# Second-order perturbation theory made rigorous with dressed annihilators: two C–H σ bonds of [H₃C···H···CH₂CH₃]⁻ with H1 1.09 Å from C2 and 2.38 Å from C6

The reacting complex [H₃C···H···CH₂CH₃]⁻, with H1 1.09 Å from C2 and 2.38 Å from C6, in a straight line. Bond lengths in Å: C2–H4 1.08. We keep 4 electrons in 4 localized RHF/6-31G* orbitals, and freeze the other 24. Filled in the mean field: 1 = σ(C2–H4), 2 = σ(H1–C2). Empty: 3 = σ*(C2–H4), 4 = σ*(H1–C2).

H = Σ h_pq E_pq + ½ Σ (pq|rs) (E_pq E_rs − δ_qr E_ps), where E_pq = a†_p↑ a_q↑ + a†_p↓ a_q↓. It is defined by these rounded integrals, in millihartree, with h_pq = h_qp and (pq|rs) = (qp|rs) = (rs|pq). Any others are zero.
h11 = −1975, h22 = −1932, h33 = −1122, h44 = −973, h12 = −140, h13 = −166, h14 = 57, h23 = −57, h24 = 158, h34 = 24
(11|11) = 685, (11|22) = 412, (11|33) = 630, (11|44) = 390, (22|22) = 691, (22|33) = 429, (22|44) = 624, (33|33) = 630, (33|44) = 405, (44|44) = 625
(12|12) = 18, (13|13) = 154, (14|14) = 16, (23|23) = 22, (24|24) = 149, (34|34) = 18
(11|12) = 16, (11|13) = −10, (11|14) = −13, (11|23) = 28, (11|24) = −87, (11|34) = −5, (22|12) = 25, (22|13) = 96, (22|14) = −24, (22|23) = 9, (22|24) = 2, (22|34) = −5, (33|12) = 10, (33|13) = −8, (33|14) = −9, (33|23) = 19, (33|24) = −95, (33|34) = 1, (44|12) = 16, (44|13) = 91, (44|14) = −18, (44|23) = 4, (44|24) = 43, (44|34) = −2
(12|13) = 8, (12|14) = −15, (12|23) = 17, (12|24) = −4, (12|34) = −14, (13|14) = −3, (13|23) = −6, (13|24) = −37, (13|34) = 3, (14|23) = −14, (14|24) = −2, (14|34) = 15, (23|24) = −2, (23|34) = −17, (24|34) = −5

Proved bounds are rounded outwards, and the gaps between them come from the printed numbers. Means, estimates and other approximate numbers below are rounded one at a time, so a list of them can miss its exact total in the last digit, and one that shows as zero may just be small.

The aim is to bound the lowest energy E of 4 electrons from below. The plan, which follows Hastings, is to square operators that annihilate the ground state to first order in the repulsion. Write E12 for E_pq with p = 1 and q = 2, n1 = E11, T12 = E12 + E21, a1 = a_1↑ and |A|² = A†A.

## Normal order about the mean field

The mean-field determinant Φ = |2200⟩ has the energy −4826, which is worked out below. Let i and j run over its filled orbitals and a and b over its empty ones, and count holes and excited electrons by x1 = 2 − n1, x2 = 2 − n2, x3 = n3 and x4 = n4. Then
H = −4826 + F + V + V† + W,
where V = ½ Σ (ia|jb) E_ai E_bj excites two electrons:
V = 77 E31² − 3 E31E41 − 6 E31E32 − 37 E31E42 + 8 E41² − 14 E41E32 − 2 E41E42 + 11 E32² − 2 E32E42 + 74.5 E42²
W is the rest of the repulsion, written with operators X_pq (p ≤ q) that give zero on Φ: the de-excitations E_ia, the T_ij and T_ab, and δn_p, which is n_p less its value in Φ. It is Σ (pq|rs) X_pq† X_rs, with a factor ½ on each term in which neither X is a de-excitation. That leaves a one-electron operator F. It is the Fock operator, measured from Φ,
484 x1 + 435 x2 + 820 x3 + 890 x4 − 99 T12 − T13 + T24 + 9 T34
less the self-repulsion that W gives to a single hole or excited electron, which is ½ Σ_k (ik|kj) or ½ Σ_c (ac|cb), summed over the orbitals on its own side:
F = 132.5 x1 + 80.5 x2 + 496 x3 + 568.5 x4 − 78.5 T12 − T13 + T24 + 9.5 T34

## A trial state

H is small enough to diagonalize numerically, so we use the ground state and its energy to choose a short trial state, allowing up to seven configurations and 26 determinants in all. For an upper bound, mix these configurations, where |↑↓20⟩ means a†_1↑ a†_2↓ a†_3↑ a†_3↓ acting on the vacuum, and so on:
φ1 = |2200⟩
φ2 = |0220⟩
φ3 = |2002⟩
φ4 = |↑↑↓↓⟩ + |↑↓↑↓⟩ − 2|↑↓↓↑⟩ − 2|↓↑↑↓⟩ + |↓↑↓↑⟩ + |↓↓↑↑⟩
φ5 = |0022⟩
φ6 = |↑↓20⟩ − |↓↑20⟩
The determinant |2200⟩ has the energy −2·1975 − 2·1932 + 685 + 691 + 4·412 − 2·18 = −4826. By the Slater–Condon rules, the lower triangle of ⟨φi|H + 4826|φj⟩ is
φ1: 0
φ2: 154, 1711
φ3: 149, 0, 1768
φ4: 222, 138, 138, 22146
φ5: 0, 149, 154, 222, 3475
φ6: 12, −178, 0, 108, −4, 3354
Take ψ = 100 φ1 − 9 φ2 − 8 φ3 − φ4 + φ5 − φ6. Then ⟨ψ|H + 4826|ψ⟩ = −285560 and ⟨ψ|ψ⟩ = 10160, so E ≤ −4826 − 285560/10160 ≤ −4854.1.

For comparison, second-order perturbation theory lowers the energy by Σ (ia|jb)(2 (ia|jb) − (ib|ja))/(ε_a + ε_b − ε_i − ε_j). With the diagonal of the Fock matrix as ε, and one term for each set of orbitals, that is 23716/2608 + 18/2678 + 72/2559 + 4188/2629 + 256/2748 + 8/2699 + 484/2510 + 8/2580 + 22201/2650 ≈ 19.4. It is an estimate, and not a bound in either direction.

## Dropping the rest of the repulsion

W gives zero on Φ, so dropping it costs nothing at first order. But it has to be nonnegative, and the factor ½, or the rounding of the integrals, can spoil that. Here T12² has the coefficient 9, |E14|² has 16 and each of their cross terms −15, whose square is more than the product. Add a little of some |X|², and pay for that out of F, using |E_ia|² ≤ x_i + x_a, δn_p² ≤ 2 x_p, and T_pq² ≤ 2 x_p + 2 x_q for two filled or two empty orbitals. Where W has some to spare, it can give to F instead, because an integer q has q² ≥ ±q. We tune these amounts numerically for the best bound, together with the weights of the squares in the next section.

Since the δn add up to zero, δn4 can be eliminated, and an exact Cholesky factorization of the coefficients then shows that
W + 10 δn3² + 29 δn4² + 5 T12² + 18|E14|² + 18|E23|² + 6 T34² − 27 δn1² − 48 δn2² ≥ 0.
The terms after W are at most x1 − 20 x2 + 50 x3 + 88 x4, which comes out of F.

## Dressing the annihilators

To first order the ground state is (1 − ½ Σ t_iajb E_ai E_bj) Φ, for some amplitudes t. To that order it is annihilated by a_a + θ_a and by a_i† + θ_i, where
θ_a = Σ t_iajb a_i E_bj (summed over i, j, b) and θ_i = −Σ t_iajb a_a† E_bj (summed over a, j, b).
Square each of these with a weight w_p, and add its partner w_p |θ_p†|², and the same for spin down. The squares contain w_p x_p, which comes out of F. Their cross terms add up to exactly V + V† if
t_iajb = (ia|jb)/(w_i + w_a + w_j + w_b).
What remains is the anticommutator w_p (θ†θ + θθ†), in which the partner has cancelled the terms with six fermion operators. To bound it, expand θ = Σ c_m m, where each m is a different product of three operators that create holes or excited electrons. Each m†m + mm† is at most 1. If m and m′ have no factor in common, m† anticommutes with m′. If they share one or two factors, their cross terms are at most ½ |c c′| or |c c′| times the number of holes and excited electrons in the spin orbitals that they don't share.

The constants add up to the second-order formula with w_a in place of ε_a and −w_i in place of ε_i, so the weights should be as large as F allows. Its coefficients of x, after paying for W, are (131.5, 100.5, 446, 480.5). There are as many holes as excited electrons, so a chemical potential can move any amount from one side to the other. Only the sums w_i + w_a matter, and the tightest limit is about w2 + w3 ≤ 546.5. It can be worth exceeding a limit, but then the leftover one-electron operator goes negative, and that is paid for below. To avoid that, some must also be kept back for the cross terms, and a term b T_pq between two filled or two empty orbitals needs the amounts kept back from them to have a product of about b² or more. We alternate between tuning and adjusting what is kept back for the cross terms, and stop after three adjustments. Tuning the weights numerically, together with the changes to W, gives
w1 = 251, w2 = 217, w3 = 217, w4 = 252
The second-order formula then gives 23716/936 + 18/971 + 72/902 + 4188/937 + 256/1006 + 8/972 + 484/868 + 8/903 + 22201/938 ≈ 54.4.
With Σ for the sum over the two spins, and rounding up,
θ1 = −(154/936) a3†E31 + (3/971) a3†E41 + (6/902) a3†E32 + (37/937) a3†E42 + (3/971) a4†E31 − (16/1006) a4†E41 + (14/937) a4†E32 + (2/972) a4†E42
251 Σ (θ1†θ1 + θ1θ1†) ≤ 15 + 2.2 x1 + 2.6 x2 + 3.2 x3 + 3.3 x4
θ2 = (6/902) a3†E31 + (14/937) a3†E41 − (22/868) a3†E32 + (2/903) a3†E42 + (37/937) a4†E31 + (2/972) a4†E41 + (2/903) a4†E32 − (149/938) a4†E42
217 Σ (θ2†θ2 + θ2θ2†) ≤ 12.3 + 2.1 x1 + 1.8 x2 + 3.2 x3 + 3 x4
θ3 = (154/936) a1E31 − (3/971) a1E41 − (6/902) a1E32 − (37/937) a1E42 − (6/902) a2E31 − (14/937) a2E41 + (22/868) a2E32 − (2/903) a2E42
217 Σ (θ3†θ3 + θ3θ3†) ≤ 13.2 + 3.5 x1 + 3.6 x2 + 1.9 x3 + 2.2 x4
θ4 = −(3/971) a1E31 + (16/1006) a1E41 − (14/937) a1E32 − (2/972) a1E42 − (37/937) a2E31 − (2/972) a2E41 − (2/903) a2E32 + (149/938) a2E42
252 Σ (θ4†θ4 + θ4θ4†) ≤ 14.1 + 3.1 x1 + 3 x2 + 2.3 x3 + 1.9 x4

Subtracting all this leaves the one-electron operator
−130.4 x1 − 127.5 x2 + 218.4 x3 + 218.1 x4 − 78.5 T12 − T13 + T24 + 9.5 T34
It is zero in Φ. Filling the lowest eigenvectors of its matrix, with their eigenvalues bounded in exact arithmetic, shows that it is never below −0.2. Hence
E ≥ −4826 − 15 − 12.3 − 13.2 − 14.1 − 0.2 = −4880.8

The lower bound is at most 26.7 below the upper bound. Evaluating each nonnegative part in ψ shows where that slack lies.

| part | slack |
| --- | --- |
| the squares of the dressed operators | 12.9 |
| their partners | 0.4 |
| the bounds on the anticommutators | 0.9 |
| the dropped W, and the bounds on the terms added to it | 9.7 |
| the leftover one-electron operator | 2.8 |

We also tried keeping parts of |E13|² and |E24|² back from W and dressing them too, but that raised the bound by only about 0.6, so we stay with the simpler proof. For such a try we roughly estimate each de-excitation's gain, and take up to four, in the order of their orbitals, from those whose estimates are over 8% of the largest.

## Result

So −4880.8 ≤ E ≤ −4854.1 is proved for this Hamiltonian. The window is 26.7 millihartree wide, against the 28.1 by which the upper bound lies below the mean-field determinant. Diagonalizing in floating point gives E ≈ −4854.6, which isn't part of the proof.

# The same method for 4 electrons in 4 orbitals of [H₃C···H···CH₂CH₃]⁻ with H1 1.48 Å from C2 and 1.21 Å from C6

The reacting complex [H₃C···H···CH₂CH₃]⁻, with H1 1.48 Å from C2 and 1.21 Å from C6, in a straight line. Bond lengths in Å: C2–H4 1.08. We keep 4 electrons in 4 localized RHF/6-31G* orbitals, and freeze the other 24. Filled in the mean field: 1 = σ(C2–H4), 2 = σ(H1–C2). Empty: 3 = σ*(C2–H4), 4 = σ*(C2–H1–C6).

H = Σ h_pq E_pq + ½ Σ (pq|rs) (E_pq E_rs − δ_qr E_ps), where E_pq = a†_p↑ a_q↑ + a†_p↓ a_q↓. It is defined by these rounded integrals, in millihartree, with h_pq = h_qp and (pq|rs) = (qp|rs) = (rs|pq). Any others are zero.
h11 = −1864, h22 = −1518, h33 = −1026, h44 = −370, h12 = −124, h13 = −158, h14 = −34, h23 = −55, h24 = −205, h34 = −12
(11|11) = 673, (11|22) = 418, (11|33) = 624, (11|44) = 292, (22|22) = 584, (22|33) = 445, (22|44) = 450, (33|33) = 630, (33|44) = 307, (44|44) = 632
(12|12) = 25, (13|13) = 151, (14|14) = 7, (23|23) = 28, (24|24) = 81, (34|34) = 8
(11|12) = 14, (11|13) = −13, (11|14) = 9, (11|23) = 30, (11|24) = 78, (11|34) = 3, (22|12) = 30, (22|13) = 95, (22|14) = 14, (22|23) = 6, (22|24) = 62, (22|34) = 2, (33|12) = 10, (33|13) = 2, (33|14) = 8, (33|23) = 20, (33|24) = 88, (33|34) = −1, (44|12) = 20, (44|13) = 55, (44|14) = 10, (44|23) = 1, (44|24) = −76, (44|34) = 5
(12|13) = 11, (12|14) = 12, (12|23) = 20, (12|24) = 3, (12|34) = 11, (13|14) = 2, (13|23) = −7, (13|24) = 31, (13|34) = −1, (14|23) = 10, (14|24) = 1, (14|34) = 6, (23|24) = 1, (23|34) = 14, (24|34) = −2

The aim is to bound the lowest energy E of 4 electrons from below.

## Normal order about the mean field

The mean-field determinant Φ = |2200⟩ has the energy −3885, which is worked out below. Let i and j run over its filled orbitals and a and b over its empty ones, and count holes and excited electrons by x1 = 2 − n1, x2 = 2 − n2, x3 = n3 and x4 = n4. Then
H = −3885 + F + V + V† + W,
where V = ½ Σ (ia|jb) E_ai E_bj excites two electrons:
V = 75.5 E31² + 2 E31E41 − 7 E31E32 + 31 E31E42 + 3.5 E41² + 10 E41E32 + E41E42 + 14 E32² + E32E42 + 40.5 E42²
W is the rest of the repulsion, written with operators X_pq (p ≤ q) that give zero on Φ: the de-excitations E_ia, the T_ij and T_ab, and δn_p, which is n_p less its value in Φ. That leaves a one-electron operator F. It is the Fock operator, measured from Φ,
380 x1 + 123 x2 + 933 x3 + 1026 x4 − 80 T12 − T13 + T24 − 5 T34
less the self-repulsion that W gives to a single hole or excited electron, which is ½ Σ_k (ik|kj) or ½ Σ_c (ac|cb), summed over the orbitals on its own side:
F = 31 x1 − 181.5 x2 + 614 x3 + 706 x4 − 58 T12 − T13 + T24 − 7 T34

## A trial state

H is small enough to diagonalize numerically, so we use the ground state and its energy to choose a short trial state, allowing up to seven configurations and 26 determinants in all. For an upper bound, mix these configurations, where |↑↓20⟩ means a†_1↑ a†_2↓ a†_3↑ a†_3↓ acting on the vacuum, and so on:
φ1 = |2200⟩
φ2 = |0220⟩
φ3 = |2002⟩
φ4 = |↑↑↓↓⟩ + |↑↓↑↓⟩ − 2|↑↓↓↑⟩ − 2|↓↑↑↓⟩ + |↓↑↓↑⟩ + |↓↓↑↑⟩
φ5 = |2020⟩
φ6 = |↑↓20⟩ − |↓↑20⟩
The determinant |2200⟩ has the energy −2·1864 − 2·1518 + 673 + 584 + 4·418 − 2·25 = −3885. By the Slater–Condon rules, the lower triangle of ⟨φi|H + 3885|φj⟩ is
φ1: 0
φ2: 151, 1735
φ3: 81, 0, 1876
φ4: −186, −120, −120, 20886
φ5: 28, 25, 8, 66, 1602
φ6: 14, −134, 0, −60, −166, 2966
Take ψ = 200 φ1 − 17 φ2 − 8 φ3 + 2 φ4 − 3 φ5 − 2 φ6. Then ⟨ψ|H + 3885|ψ⟩ = −744777 and ⟨ψ|ψ⟩ = 40418, so E ≤ −3885 − 744777/40418 ≤ −3903.4.

For comparison, second-order perturbation theory lowers the energy by Σ (ia|jb)(2 (ia|jb) − (ib|ja))/(ε_a + ε_b − ε_i − ε_j). With the diagonal of the Fock matrix as ε, and one term for each set of orbitals, that is 22801/2626 + 8/2719 + 98/2369 + 3004/2462 + 49/2812 + 2/2555 + 784/2112 + 2/2205 + 6561/2298 ≈ 13.2.

## Dropping the rest of the repulsion

W gives zero on Φ, so dropping it costs nothing at first order. But it has to be nonnegative, and the factor ½, or the rounding of the integrals, can spoil that. Here T12² has the coefficient 12.5, |E14|² has 7 and each of their cross terms 12, whose square is more than the product. Add a little of some |X|², and pay for that out of F, using |E_ia|² ≤ x_i + x_a, δn_p² ≤ 2 x_p, and T_pq² ≤ 2 x_p + 2 x_q for two filled or two empty orbitals. Where W has some to spare, it can give to F instead, because an integer q has q² ≥ ±q.

Since the δn add up to zero, δn4 can be eliminated, and an exact Cholesky factorization of the coefficients then shows that
W + 7 T12² + 10|E14|² + 14|E23|² + 58|E24|² + 6 T34² − 21 δn1² − 10 δn2² ≥ 0.
The terms after W are at most 3 x1 + 76 x2 + 26 x3 + 80 x4, which comes out of F.

## Dressing the annihilators

The constants add up to the second-order formula with w_a in place of ε_a and −w_i in place of ε_i, so the weights should be as large as F allows. Its coefficients of x, after paying for W, are (28, −257.5, 588, 626). Only the sums w_i + w_a matter, and the tightest limit is about w2 + w3 ≤ 330.5. It can be worth exceeding a limit, but then the leftover one-electron operator goes negative, and that is paid for below. Tuning the weights numerically, together with the changes to W, gives
w1 = 402, w2 = 124, w3 = 124, w4 = 160
The second-order formula then gives 22801/1052 + 8/1088 + 98/774 + 3004/810 + 49/1124 + 2/846 + 784/496 + 2/532 + 6561/568 ≈ 38.7.
With Σ for the sum over the two spins, and rounding up,
θ1 = −(151/1052) a3†E31 − (2/1088) a3†E41 + (7/774) a3†E32 − (31/810) a3†E42 − (2/1088) a4†E31 − (7/1124) a4†E41 − (10/810) a4†E32 − (1/846) a4†E42
402 Σ (θ1†θ1 + θ1θ1†) ≤ 18.6 + 2.9 x1 + 3.6 x2 + 3.5 x3 + 3.8 x4
θ2 = (7/774) a3†E31 − (10/810) a3†E41 − (28/496) a3†E32 − (1/532) a3†E42 − (31/810) a4†E31 − (1/846) a4†E41 − (1/532) a4†E32 − (81/568) a4†E42
124 Σ (θ2†θ2 + θ2θ2†) ≤ 6.5 + 1.3 x1 + 1.1 x2 + 2.4 x3 + 2.3 x4
θ3 = (151/1052) a1E31 + (2/1088) a1E41 − (7/774) a1E32 + (31/810) a1E42 − (7/774) a2E31 + (10/810) a2E41 + (28/496) a2E32 + (1/532) a2E42
124 Σ (θ3†θ3 + θ3θ3†) ≤ 6.6 + 2.6 x1 + 2.7 x2 + 1.1 x3 + 1.3 x4
θ4 = (2/1088) a1E31 + (7/1124) a1E41 + (10/810) a1E32 + (1/846) a1E42 + (31/810) a2E31 + (1/846) a2E41 + (1/532) a2E32 + (81/568) a2E42
160 Σ (θ4†θ4 + θ4θ4†) ≤ 7.3 + 1.4 x1 + 1.3 x2 + 1.2 x3 + x4

Subtracting all this leaves the one-electron operator
−382.2 x1 − 390.2 x2 + 455.8 x3 + 457.6 x4 − 58 T12 − T13 + T24 − 7 T34
It is zero in Φ. Filling the lowest eigenvectors of its matrix, with their eigenvalues bounded in exact arithmetic, shows that it is never below −0.4. Hence
E ≥ −3885 − 18.6 − 6.5 − 6.6 − 7.3 − 0.4 = −3924.4

The lower bound is at most 21.0 below the upper bound.

| part | slack |
| --- | --- |
| the squares of the dressed operators | 11.5 |
| their partners | 0.2 |
| the bounds on the anticommutators | 0.7 |
| the dropped W, and the bounds on the terms added to it | 6.9 |
| the leftover one-electron operator | 1.7 |

## Dressing the de-excitations too

The squares would vanish on the ground state, to first order, if their amplitudes were right. But moving the pair from 1 to 3 has t ≈ 0.14, against 0.085 in ψ, because its denominator is too small. The dropped W contains (ia|ia) |E_ia|², which repels the state in which both electrons have moved from i to a. So keep a part k |E_ia|² back from W, and dress it as well. Between the occupations (2, 0) and (0, 2) of i and a, |E_ia|² + t (E_ai² + E_ia²) + 2t² is at least the square 2 (t, 1)ᵀ(t, 1), and elsewhere it is nonnegative. That adds 2k to the denominator D = 2 w_i + 2 w_a of this one amplitude. If all of K = (ia|ia) could be kept, the gain would be K²/D − K²/(D + 2K).

| i → a | K | D | estimated gain |
| --- | --- | --- | --- |
| 1 → 3 | 151 | 1052 | 4.8 |
| 1 → 4 | 7 | 1124 | 0.0 |
| 2 → 3 | 28 | 496 | 0.2 |
| 2 → 4 | 81 | 568 | 2.6 |

But the more is kept, the more it costs to keep the rest of W nonnegative. In this step we consider only the de-excitations whose estimated gains are over 8% of the largest, and at most the first four of those. Try it for 1 → 3 and 2 → 4. Tuning everything again keeps little or nothing for 2 → 4, so leave that one out and tune once more. That gives k = 72 for 1 → 3.

Since the δn add up to zero, δn4 can be eliminated, and an exact Cholesky factorization of the coefficients then shows that
W − 72|E13|² + 7 T12² + 10|E14|² + 14|E23|² + 55|E24|² + 6 T34² − 17 δn1² − 5 δn2² − δn3² ≥ 0.
Apart from those kept back, the terms after W are at most 7 x1 + 78 x2 + 25 x3 + 77 x4, which comes out of F.

The weights from the same tuning are
w1 = 392, w2 = 126, w3 = 126, w4 = 165
for which the second-order formula gives 22801/1180 + 8/1075 + 98/770 + 3004/809 + 49/1114 + 2/848 + 784/504 + 2/543 + 6561/582 ≈ 36.0.
With the new denominators in the θ,
392 Σ (θ1†θ1 + θ1θ1†) ≤ 14.8 + 2.6 x1 + 3.2 x2 + 3.2 x3 + 3.4 x4
126 Σ (θ2†θ2 + θ2θ2†) ≤ 6.3 + 1.3 x1 + 1.1 x2 + 2.3 x3 + 2.2 x4
126 Σ (θ3†θ3 + θ3θ3†) ≤ 5.6 + 2.4 x1 + 2.5 x2 + 1.1 x3 + 1.2 x4
165 Σ (θ4†θ4 + θ4θ4†) ≤ 7.2 + 1.5 x1 + 1.3 x2 + 1.3 x3 + x4
72 (|E13|² + (151/1180)(E31² + E13²)) ≥ −2.4

Subtracting all this leaves the one-electron operator
−375.8 x1 − 393.6 x2 + 455.1 x3 + 456.2 x4 − 58 T12 − T13 + T24 − 7 T34
It is zero in Φ. Filling the lowest eigenvectors of its matrix, with their eigenvalues bounded in exact arithmetic, shows that it is never below −0.4. Hence
E ≥ −3885 − 14.8 − 6.3 − 5.6 − 7.2 − 2.4 − 0.4 = −3921.7

The lower bound is at most 18.3 below the upper bound.

| part | slack |
| --- | --- |
| the squares of the dressed operators | 9.5 |
| their partners | 0.2 |
| the bounds on the anticommutators | 0.6 |
| the dressed E13 | 0.5 |
| the dropped W, and the bounds on the terms added to it | 5.8 |
| the leftover one-electron operator | 1.7 |

## Result

So −3921.7 ≤ E ≤ −3903.4 is proved for this Hamiltonian. The window is 18.3 millihartree wide, against the 18.4 by which the upper bound lies below the mean-field determinant. Diagonalizing in floating point gives E ≈ −3903.8, which isn't part of the proof.

# The same method for 4 electrons in 4 orbitals of [H₃C···H···CH₂CH₃]⁻ with H1 2.37 Å from C2 and 1.09 Å from C6

The reacting complex [H₃C···H···CH₂CH₃]⁻, with H1 2.37 Å from C2 and 1.09 Å from C6, in a straight line. Bond lengths in Å: C2–H4 1.08. We keep 4 electrons in 4 localized RHF/6-31G* orbitals, and freeze the other 24. Filled in the mean field: 1 = σ(C2–H4), 2 = sp(C2). Empty: 3 = σ*(C2–H4), 4 = σ*(H1–C6).

H = Σ h_pq E_pq + ½ Σ (pq|rs) (E_pq E_rs − δ_qr E_ps), where E_pq = a†_p↑ a_q↑ + a†_p↓ a_q↓. It is defined by these rounded integrals, in millihartree, with h_pq = h_qp and (pq|rs) = (qp|rs) = (rs|pq). Any others are zero.
h11 = −1828, h22 = −1369, h33 = −988, h44 = −8, h12 = −100, h13 = −152, h14 = 10, h23 = −55, h24 = 157, h34 = 17
(11|11) = 674, (11|22) = 414, (11|33) = 624, (11|44) = 194, (22|22) = 548, (22|33) = 440, (22|44) = 275, (33|33) = 630, (33|44) = 200, (44|44) = 628
(12|12) = 26, (13|13) = 151, (14|14) = 2, (23|23) = 28, (24|24) = 25, (34|34) = 2
(11|12) = 8, (11|13) = −12, (11|14) = −1, (11|23) = 30, (11|24) = −53, (11|34) = −1, (22|12) = 29, (22|13) = 92, (22|14) = −6, (22|23) = 7, (22|24) = −58, (22|34) = −1, (33|12) = 6, (33|13) = 5, (33|14) = −1, (33|23) = 21, (33|24) = −59, (33|34) = 1, (44|12) = 12, (44|13) = 23, (44|14) = −5, (44|24) = 52, (44|34) = −1
(12|13) = 13, (12|14) = −7, (12|23) = 20, (12|24) = −3, (12|34) = −6, (13|14) = −1, (13|23) = −7, (13|24) = −19, (13|34) = 1, (14|23) = −5, (14|34) = 2, (23|24) = −2, (23|34) = −7

The aim is to bound the lowest energy E of 4 electrons from below.

## Normal order about the mean field

The mean-field determinant Φ = |2200⟩ has the energy −3568, which is worked out below. Let i and j run over its filled orbitals and a and b over its empty ones, and count holes and excited electrons by x1 = 2 − n1, x2 = 2 − n2, x3 = n3 and x4 = n4. Then
H = −3568 + F + V + V† + W,
where V = ½ Σ (ia|jb) E_ai E_bj excites two electrons:
V = 75.5 E31² − E31E41 − 7 E31E32 − 19 E31E42 + E41² − 5 E41E32 + 14 E32² − 2 E32E42 + 12.5 E42²
W is the rest of the repulsion, written with operators X_pq (p ≤ q) that give zero on Φ: the de-excitations E_ia, the T_ij and T_ab, and δn_p, which is n_p less its value in Φ. That leaves a one-electron operator F. It is the Fock operator, measured from Φ,
352 x1 + 19 x2 + 961 x3 + 903 x4 − 63 T12 − T23 + 16 T34
less the self-repulsion that W gives to a single hole or excited electron, which is ½ Σ_k (ik|kj) or ½ Σ_c (ac|cb), summed over the orbitals on its own side:
F = 2 x1 − 268 x2 + 645 x3 + 588 x4 − 44.5 T12 − T23 + 16 T34

## A trial state

H is small enough to diagonalize numerically, so we use the ground state and its energy to choose a short trial state, allowing up to seven configurations and 26 determinants in all. For an upper bound, mix these configurations, where |2200⟩ means a†_1↑ a†_1↓ a†_2↑ a†_2↓ acting on the vacuum, and so on:
φ1 = |2200⟩
φ2 = |0220⟩
φ3 = |↑↑↓↓⟩ + |↑↓↑↓⟩ − 2|↑↓↓↑⟩ − 2|↓↑↑↓⟩ + |↓↑↓↑⟩ + |↓↓↑↑⟩
φ4 = |2020⟩
φ5 = |2002⟩
The determinant |2200⟩ has the energy −2·1828 − 2·1369 + 674 + 548 + 4·414 − 2·26 = −3568. By the Slater–Condon rules, the lower triangle of ⟨φi|H + 3568|φj⟩ is
φ1: 0
φ2: 151, 1736
φ3: 114, 78, 19128
φ4: 28, 26, −36, 1434
φ5: 25, 0, 78, 2, 1970
Take ψ = 200 φ1 − 17 φ2 − φ3 − 4 φ4 − 2 φ5. Then ⟨ψ|H + 3568|ψ⟩ = −579300 and ⟨ψ|ψ⟩ = 40321, so E ≤ −3568 − 579300/40321 ≤ −3582.3.

For comparison, second-order perturbation theory lowers the energy by Σ (ia|jb)(2 (ia|jb) − (ib|ja))/(ε_a + ε_b − ε_i − ε_j). With the diagonal of the Fock matrix as ε, and one term for each set of orbitals, that is 22801/2626 + 2/2568 + 98/2293 + 1164/2235 + 4/2510 + 784/1960 + 8/1902 + 625/1844 ≈ 10.0.

## Dropping the rest of the repulsion

W gives zero on Φ, so dropping it costs nothing at first order. But it has to be nonnegative, and the factor ½, or the rounding of the integrals, can spoil that. Here T12² has the coefficient 13, |E14|² has 2 and each of their cross terms −7, whose square is more than the product. Add a little of some |X|², and pay for that out of F, using |E_ia|² ≤ x_i + x_a, δn_p² ≤ 2 x_p, and T_pq² ≤ 2 x_p + 2 x_q for two filled or two empty orbitals. Where W has some to spare, it can give to F instead, because an integer q has q² ≥ ±q.

Since the δn add up to zero, δn4 can be eliminated, and an exact Cholesky factorization of the coefficients then shows that
W + 6 T12² + 5|E14|² + 10|E23|² + 34|E24|² + 3 T34² − 10 δn1² − 15 δn2² − 10 δn3² − 74 δn4² − 25(δn1 + δn3)² ≥ 0.
Use (δn1 + δn3)² ≥ −x1 + x3. The terms after W are at most 32 x1 + 41 x2 − 19 x3 − 29 x4, which comes out of F.

## Dressing the annihilators

The constants add up to the second-order formula with w_a in place of ε_a and −w_i in place of ε_i, so the weights should be as large as F allows. Its coefficients of x, after paying for W, are (−30, −309, 664, 617). Only the sums w_i + w_a matter, and the tightest limit is about w2 + w4 ≤ 308. It can be worth exceeding a limit, but then the leftover one-electron operator goes negative, and that is paid for below. Tuning the weights numerically, together with the changes to W, gives
w1 = 420, w2 = 98, w3 = 164, w4 = 98
The second-order formula then gives 22801/1168 + 2/1102 + 98/846 + 1164/780 + 4/1036 + 784/524 + 8/458 + 625/392 ≈ 24.2.
With Σ for the sum over the two spins, and rounding up,
θ1 = −(151/1168) a3†E31 + (1/1102) a3†E41 + (7/846) a3†E32 + (19/780) a3†E42 + (1/1102) a4†E31 − (2/1036) a4†E41 + (5/780) a4†E32
420 Σ (θ1†θ1 + θ1θ1†) ≤ 15 + 1.9 x1 + 2.2 x2 + 1.9 x3 + 2 x4
θ2 = (7/846) a3†E31 + (5/780) a3†E41 − (28/524) a3†E32 + (2/458) a3†E42 + (19/780) a4†E31 + (2/458) a4†E32 − (25/392) a4†E42
98 Σ (θ2†θ2 + θ2θ2†) ≤ 1.6 + 0.5 x1 + 0.4 x2 + 0.9 x3 + 0.8 x4
θ3 = (151/1168) a1E31 − (1/1102) a1E41 − (7/846) a1E32 − (19/780) a1E42 − (7/846) a2E31 − (5/780) a2E41 + (28/524) a2E32 − (2/458) a2E42
164 Σ (θ3†θ3 + θ3θ3†) ≤ 6.8 + 2.5 x1 + 2.6 x2 + 0.9 x3 + x4
θ4 = −(1/1102) a1E31 + (2/1036) a1E41 − (5/780) a1E32 − (19/780) a2E31 − (2/458) a2E32 + (25/392) a2E42
98 Σ (θ4†θ4 + θ4θ4†) ≤ 1 + 0.3 x1 + 0.3 x2 + 0.3 x3 + 0.2 x4

Subtracting all this leaves the one-electron operator
−455.2 x1 − 412.5 x2 + 496 x3 + 515 x4 − 44.5 T12 − T23 + 16 T34
It is zero in Φ. Filling the lowest eigenvectors of its matrix, with their eigenvalues bounded in exact arithmetic, shows that it is never below −0.2. Hence
E ≥ −3568 − 15 − 1.6 − 6.8 − 1 − 0.2 = −3592.6

The lower bound is at most 10.3 below the upper bound.

| part | slack |
| --- | --- |
| the squares of the dressed operators | 4.7 |
| their partners | 0.2 |
| the bounds on the anticommutators | 0.3 |
| the dropped W, and the bounds on the terms added to it | 4.1 |
| the leftover one-electron operator | 0.9 |
| rounding of the total and of the rows above | 0.1 |

## Dressing the de-excitations too

The squares would vanish on the ground state, to first order, if their amplitudes were right. But moving the pair from 1 to 3 has t ≈ 0.13, against 0.085 in ψ, because its denominator is too small. So keep a part k |E_ia|² back from W, and dress it as well.

| i → a | K | D | estimated gain |
| --- | --- | --- | --- |
| 1 → 3 | 151 | 1168 | 4.0 |
| 1 → 4 | 2 | 1036 | 0.0 |
| 2 → 3 | 28 | 524 | 0.1 |
| 2 → 4 | 25 | 392 | 0.2 |

Try it for 1 → 3. Tuning everything again gives k = 65 for 1 → 3.

Since the δn add up to zero, δn4 can be eliminated, and an exact Cholesky factorization of the coefficients then shows that
W − 65|E13|² + 8 T12² + 7|E14|² + 7|E23|² + 27|E24|² + 2 T34² − 8 δn1² − 11 δn3² − 38 δn4² − 27(δn1 + δn3)² ≥ 0.
Use (δn1 + δn3)² ≥ −x1 + x3. Apart from those kept back, the terms after W are at most 42 x1 + 50 x2 − 27 x3, which comes out of F.

The weights from the same tuning are
w1 = 394, w2 = 86, w3 = 181, w4 = 86
for which the second-order formula gives 22801/1280 + 2/1055 + 98/842 + 1164/747 + 4/960 + 784/534 + 8/439 + 625/344 ≈ 22.8.
With the new denominators in the θ,
394 Σ (θ1†θ1 + θ1θ1†) ≤ 11.9 + 1.7 x1 + 2 x2 + 1.7 x3 + 1.8 x4
86 Σ (θ2†θ2 + θ2θ2†) ≤ 1.6 + 0.4 x1 + 0.4 x2 + 0.8 x3 + 0.8 x4
181 Σ (θ3†θ3 + θ3θ3†) ≤ 6.5 + 2.6 x1 + 2.7 x2 + x3 + 1.1 x4
86 Σ (θ4†θ4 + θ4θ4†) ≤ 1.1 + 0.3 x1 + 0.3 x2 + 0.3 x3 + 0.2 x4
65 (|E13|² + (151/1280)(E31² + E13²)) ≥ −1.9

Subtracting all this leaves the one-electron operator
−439 x1 − 409.4 x2 + 487.2 x3 + 498.1 x4 − 44.5 T12 − T23 + 16 T34
It is zero in Φ. Filling the lowest eigenvectors of its matrix, with their eigenvalues bounded in exact arithmetic, shows that it is never below −0.2. Hence
E ≥ −3568 − 11.9 − 1.6 − 6.5 − 1.1 − 1.9 − 0.2 = −3591.2

The lower bound is at most 8.9 below the upper bound.

| part | slack |
| --- | --- |
| the squares of the dressed operators | 3.9 |
| their partners | 0.1 |
| the bounds on the anticommutators | 0.3 |
| the dressed E13 | 0.3 |
| the dropped W, and the bounds on the terms added to it | 3.2 |
| the leftover one-electron operator | 1.0 |
| rounding of the total and of the rows above | 0.1 |

## Result

So −3591.2 ≤ E ≤ −3582.3 is proved for this Hamiltonian. The window is 8.9 millihartree wide, against the 14.3 by which the upper bound lies below the mean-field determinant. Diagonalizing in floating point gives E ≈ −3582.7, which isn't part of the proof.